Proving the ground-state spin of a square-planar d⁷ complex as the hopping varies

The cluster has seven orbitals and 11 electrons, with model parameters in eV:
- ion A: orbitals xz, yz, xy, z² and x²−y² at ε = −28.8, with x²−y² raised by 0.5; U = 6, J = 0.8
- ligand L: orbitals z² and x²−y² at ε = 0; no interaction
Each atom has Σ εᵢnᵢ + U Σ nᵢ↑nᵢ↓, plus Kanamori's (U − 5J/2)nᵢnⱼ − 2J Sᵢ·Sⱼ + J(c†ᵢ↑c†ᵢ↓cⱼ↓cⱼ↑ + h.c.) for each pair of its orbitals. The hopping −t Σσ (c†ᵢσ cⱼσ + h.c.) has t = 1 for A(z²)–L(z²); t = 1.7 for A(x²−y²)–L(x²−y²). Ligand orbitals are named after the d orbitals whose symmetry they share.

Let H(λ) be this Hamiltonian with every hopping multiplied by λ. E(S) is the finite model's lowest energy with 11 electrons and total spin S. Which spin is lowest at each point of 1 ≤ λ ≤ 2?

Lower bounds are rounded down, intervals where the spin is proved are rounded inwards, and those that contain a crossing outwards. Percentages come from the printed intervals.

Values on a grid prove nothing in between, but each E is a minimum of functions linear in λ, and so is concave. It therefore lies above the chord through any two lower bounds, between their points, and below the straight line ⟨H(λ)⟩ of any one trial state, whose slope is that state's hopping energy per unit λ. The lower bounds below come from verified Cholesky factorizations (the numbers of multiplets are 112 for S = 1/2 and 35 for S = 3/2; 0.05 s in all), and the lines from the lowest state at each point, rounded upwards.

λ | E(1/2) ≥ | line above E(1/2) | E(3/2) ≥ | line above E(3/2)
1 | −115.0475 | −111.673 − 3.3743λ | −115.5103 | −113.5812 − 1.929λ
1.3 | −116.0898 | −111.4556 − 3.5646λ | −116.1177 | −113.3778 − 2.1075λ
1.32 | −116.1612 | −111.4416 − 3.5753λ | −116.1600 | −113.3654 − 2.117λ
2 | −118.6929 | −111.005 − 3.8438λ | −117.6837 | −113.0085 − 2.3375λ

The lines above E(1/2) from λ = 1.32 and 2 meet at λ ≈ 1.62607, at a height of −117.2553. The rival chord, under E(3/2), is at −116.8458 there and clears both ends too, so S = 1/2 on that whole interval. Between λ = 1.3 and 1.32, the chord under E(1/2) minus the line −113.3778 − 2.1075λ above E(3/2) goes from 0.02775 to −0.0015, which gives S = 3/2 from 1.3 up to 1.318. The points were chosen one at a time, each near the middle of a long stretch that was still open. Using every interval's chords and the lines from its two ends, they decide this much:

point added | proved | share of the range left open
1 and 2 | S = 3/2 on (1, 1.26); S = 1/2 on (1.39, 2) | 13%
1.3 | S = 3/2 on (1, 1.3172); S = 1/2 on (1.3212, 2) | 0.40%
1.32 | S = 3/2 on (1, 1.31906); S = 1/2 on (1.31932, 2) | 0.026%

The quartet and the doublet cross somewhere in 1.31906 ≤ λ ≤ 1.31932. At λ = 1.32 their lines' slopes are −2.117 and −3.5753, so raising λ favours the doublet.